From D towards DQG, one inequality at a time: cyclic CH₅PSi, (4e, 4o)

The model geometry is C1, with these bond lengths in Å: Si–C 1.86; C–P 1.92; Si–P 2.23; C–H1 1.09; C–H2 1.09; Si–H3 1.48; Si–H4 1.48; P–H5 1.43. Angles: H1–C–Si 118°, H2–C–Si 120°, H3–Si–C 118°, H4–Si–C 118°, H5–P–C 95°. Dihedrals: P–C–Si–H3 108°, H1–C–Si–P 106°, H2–C–Si–P −111°, H4–Si–C–P −107°, H5–P–C–Si −88°. H is the Coulomb Hamiltonian of 4 electrons in the 4 natural orbitals of a singlet CASSCF/cc-pVDZ solution, with 18 inner orbitals kept full. This finite model is defined by its integrals in double precision, and its lower bounds say nothing about the continuum.

Orbitals (main atomic weights):
1: σ(Si–H3); H3 1s 54%, Si 3p 31%
2: σ(C–P); P 3p 46%, C 2p 44%
3: σ*(C–P); P 3p 46%, C 2p 32%
4: σ*(Si–H3); H3 1s 42%, Si 3p 27%

The determinant Φ with occupations |2200⟩ lies at −670.4118 hartree. E is H's lowest singlet eigenvalue, in millihartree (mEh) from there, and −E will be called the correlation energy. Starting from the D lower bound, how much does each short violated inequality of type Q or G buy?

Energy bounds are rounded outwards (lower ones down, upper ones up). The gaps and percentages that follow come from the printed numbers.

⟨H⟩ is linear in the one- and two-electron density matrices (the moments), so its minimum under conditions that every state obeys is a lower bound, here certified in interval arithmetic. The minimizing moments are called the optimum. With annihilators a, occupations n = a†a and their total N, ⟨B†B⟩ ≥ 0 for any linear combination B of monomials aa (D), a†a† (Q) or a†a (G). The moments are spin-invariant, and obey the sum rules ⟨X(N − 4)⟩ = ⟨XS_z⟩ = 0 for X = 1 or a†a.

Full CI (20 singlet functions) gives a state Ψ with the leading weights |2200⟩ 0.976, |2020⟩ 0.014, |0202⟩ 0.0092, |1102⟩ 0.00026 and occupations 1.981, 1.972, 0.028, 0.019. Ψ proves E ≤ −29.5183 and is numerically exact, so a lower bound's gap to that is its own slack. D gives E ≥ −738.6, a gap of 2402% of the correlation energy, and DQG gives E ≥ −29.5276 (0.032%, in 0.02 s). Each step below finds a few monomials that expose a violation in the last optimum, imposes the condition on all their combinations (a small block of its matrix), and minimizes again. Progress is given as a share of the way from D to DQG. Moments are uncertified, and those of the D optimum include the occupations 1.942, 1.970, 0.030, 0.058.

Step 1. The optimum violates Q on orbital 2 [σ(C–P)]. For B = a†₂↑a†₂↓, B†B = (1−n₂↑)(1−n₂↓) = 1 − n₂↑ − n₂↓ + n₂↑n₂↓ has the mean 0.014 in Ψ, but −0.911 in that optimum. Then E ≥ −351.6, up by 387.0, and 55% of the way.

Step 2. The optimum violates Q on orbital 1 [σ(Si–H3)]. For B = a†₁↑a†₁↓, B†B = (1−n₁↑)(1−n₁↓) = 1 − n₁↑ − n₁↓ + n₁↑n₁↓ has the mean 0.009 in Ψ, but −0.796 in that optimum. Then E ≥ −277.6, up by 74.0, and 65% of the way.

Step 3. The optimum violates Q on orbitals 1 [σ(Si–H3)] and 2 [σ(C–P)]. Take B₁ = a†₁↑a†₁↓ and B₂ = a†₂↑a†₂↓.
rounded mean of | Ψ | after step 2
B₁†B₁ = (1−n₁↑)(1−n₁↓) = 1 − n₁↑ − n₁↓ + n₁↑n₁↓ | 0.009 | 0.000
B₂†B₂ = (1−n₂↑)(1−n₂↓) = 1 − n₂↑ − n₂↓ + n₂↑n₂↓ | 0.014 | 0.000
B₁†B₂ = a₁↓a₁↑a†₂↑a†₂↓ = a†₂↑a†₂↓a₁↓a₁↑ | 0.000 | −0.928
In the last column B₁ has a mean square of about zero, which by Cauchy–Schwarz leaves no room for such a cross term. For B = B₁ + B₂, ⟨B†B⟩ = 0.000 + 0.000 − 2×0.928 = −1.856, against 0.023 in Ψ. Then E ≥ −221.1, up by 56.5, and 73% of the way.

Step 4. The optimum violates Q on orbitals 1 [σ(Si–H3)] and 2 [σ(C–P)]. Take B₁ = a†₁↑a†₂↓ and B₂ = a†₁↑a†₁↓.
rounded mean of | Ψ | after step 3
B₁†B₁ = (1−n₁↑)(1−n₂↓) = 1 − n₁↑ − n₂↓ + n₁↑n₂↓ | 0.000 | 0.042
B₂†B₂ = (1−n₁↑)(1−n₁↓) = 1 − n₁↑ − n₁↓ + n₁↑n₁↓ | 0.009 | 0.000
B₁†B₂ = −(1 − n₁↑)a†₁↓a₂↓ | −0.001 | 0.466
For B = B₁ − B₂, the last column gives ⟨B†B⟩ = 0.042 + 0.000 − 2×0.466 = −0.890, against 0.011 in Ψ. Then E ≥ −102.3, up by 118.8, and 90% of the way.

Step 5. The optimum violates Q on orbitals 1 [σ(Si–H3)] and 4 [σ*(Si–H3)]. Take B₁ = a†₁↑a†₁↓ and B₂ = a†₁↑a†₄↓.
rounded mean of | Ψ | after step 4
B₁†B₁ = (1−n₁↑)(1−n₁↓) = 1 − n₁↑ − n₁↓ + n₁↑n₁↓ | 0.009 | 0.009
B₂†B₂ = (1−n₁↑)(1−n₄↓) = 1 − n₁↑ − n₄↓ + n₁↑n₄↓ | 0.000 | 0.005
B₁†B₂ = −(1 − n₁↑)a†₄↓a₁↓ | 0.000 | 0.133
In the last column the cross term's size exceeds the Cauchy–Schwarz limit √(0.009×0.005) = 0.007. For B = B₁ − B₂, ⟨B†B⟩ = 0.009 + 0.005 − 2×0.133 = −0.252, against 0.009 in Ψ. Then E ≥ −70.3, up by 32.0, and 94% of the way.

Step 6. The optimum violates G on orbitals 1 [σ(Si–H3)], 2 [σ(C–P)] and 4 [σ*(Si–H3)]. Take B₁ = a†₁↑a₄↓ and B₂ = a†₂↑a₁↓.
rounded mean of | Ψ | after step 5
B₁†B₁ = (1−n₁↑)n₄↓ = n₄↓ − n₁↑n₄↓ | 0.010 | 0.035
B₂†B₂ = n₁↓(1−n₂↑) = n₁↓ − n₁↓n₂↑ | 0.014 | −0.014
B₁†B₂ = a†₄↓a₁↑a†₂↑a₁↓ = −a†₂↑a†₄↓a₁↓a₁↑ | 0.000 | 0.115
The last column's −0.014 for B₂ is already impossible, and the cross term makes it worse. For B = B₁ − B₂, ⟨B†B⟩ = 0.035 − 0.014 − 2×0.115 = −0.209, against 0.024 in Ψ. Then E ≥ −64.1, up by 6.2, and 95% of the way.

Step 7. The optimum violates Q on orbitals 2 [σ(C–P)] and 3 [σ*(C–P)]. Take B₁ = a†₂↑a†₂↓ and B₂ = a†₂↑a†₃↓.
rounded mean of | Ψ | after step 6
B₁†B₁ = (1−n₂↑)(1−n₂↓) = 1 − n₂↑ − n₂↓ + n₂↑n₂↓ | 0.014 | 0.015
B₂†B₂ = (1−n₂↑)(1−n₃↓) = 1 − n₂↑ − n₃↓ + n₂↑n₃↓ | 0.000 | 0.003
B₁†B₂ = −(1 − n₂↑)a†₃↓a₂↓ | 0.000 | −0.059
In the last column the cross term's size exceeds the Cauchy–Schwarz limit √(0.015×0.003) = 0.007. For B = B₁ + B₂, ⟨B†B⟩ = 0.015 + 0.003 − 2×0.059 = −0.100, against 0.014 in Ψ. Then E ≥ −59.0, up by 5.1, and 96% of the way.

Step 8. The optimum violates G on orbitals 1 [σ(Si–H3)], 2 [σ(C–P)] and 4 [σ*(Si–H3)]. Take B₁ = a†₁↑a₄↓ and B₂ = a†₁↑a₂↓.
rounded mean of | Ψ | after step 7
B₁†B₁ = (1−n₁↑)n₄↓ = n₄↓ − n₁↑n₄↓ | 0.010 | 0.023
B₂†B₂ = (1−n₁↑)n₂↓ = n₂↓ − n₁↑n₂↓ | 0.009 | −0.005
B₁†B₂ = (1 − n₁↑)a†₄↓a₂↓ | 0.000 | 0.051
The last column's −0.005 for B₂ is already impossible, and the cross term makes it worse. For B = B₁ − B₂, ⟨B†B⟩ = 0.023 − 0.005 − 2×0.051 = −0.084, against 0.019 in Ψ. Then E ≥ −54.0, up by 5.0, and 97% of the way.

Step 9. The optimum violates G on orbitals 1 [σ(Si–H3)], 2 [σ(C–P)] and 3 [σ*(C–P)]. Take B₁ = a†₂↑a₃↓ and B₂ = a†₂↑a₁↓.
rounded mean of | Ψ | after step 8
B₁†B₁ = (1−n₂↑)n₃↓ = n₃↓ − n₂↑n₃↓ | 0.014 | 0.023
B₂†B₂ = n₁↓(1−n₂↑) = n₁↓ − n₁↓n₂↑ | 0.014 | 0.001
B₁†B₂ = (1 − n₂↑)a†₃↓a₁↓ | 0.000 | 0.035
In the last column the cross term's size exceeds the Cauchy–Schwarz limit √(0.023×0.001) = 0.005. For B = B₁ − B₂, ⟨B†B⟩ = 0.023 + 0.001 − 2×0.035 = −0.046, against 0.028 in Ψ. Then E ≥ −52.5, up by 1.5, and 97% of the way.

Step 10. The optimum violates Q on orbitals 2 [σ(C–P)] and 3 [σ*(C–P)]. Take B₁ = a†₃↑a†₃↓ and B₂ = a†₂↑a†₂↓.
rounded mean of | Ψ | after step 9
B₁†B₁ = (1−n₃↑)(1−n₃↓) = 1 − n₃↑ − n₃↓ + n₃↑n₃↓ | 0.986 | 0.984
B₂†B₂ = (1−n₂↑)(1−n₂↓) = 1 − n₂↑ − n₂↓ + n₂↑n₂↓ | 0.014 | 0.013
B₁†B₂ = a₃↓a₃↑a†₂↑a†₂↓ = a†₂↑a†₂↓a₃↓a₃↑ | −0.117 | −0.179
In the last column the cross term's size exceeds the Cauchy–Schwarz limit √(0.984×0.013) = 0.113. For B = B₁ + 4B₂, ⟨B†B⟩ = 0.984 + 16×0.013 − 8×0.179 = −0.240, against 0.274 in Ψ. Then E ≥ −49.5, up by 3.0, and 97% of the way.

Some later steps, taken in the same way:
step | type | the block's lowest eigenvalue | E ≥ | of the way | gap over −E
15 | G | −0.016 | −41.2 | 98% | 40%
20 | Q | −0.011 | −35.5 | 99.2% | 20%
30 | Q | −0.0021 | −31.8 | 99.7% | 7.7%
40 | G | −0.00067 | −31.2 | 99.8% | 5.7%

At step 10, withdrawing the block of step 1, 2, 3, 4, 5, 6, 7, 8, 9 or 10 would cost under 0.1, under 0.1, 12.3, 117.0, 22.9, 1.0, 9.8, 3.0, 1.7 or 3.0 mEh. After step 40, the whole matrices still have an eigenvalue of −0.0046 in Q and −0.021 in G.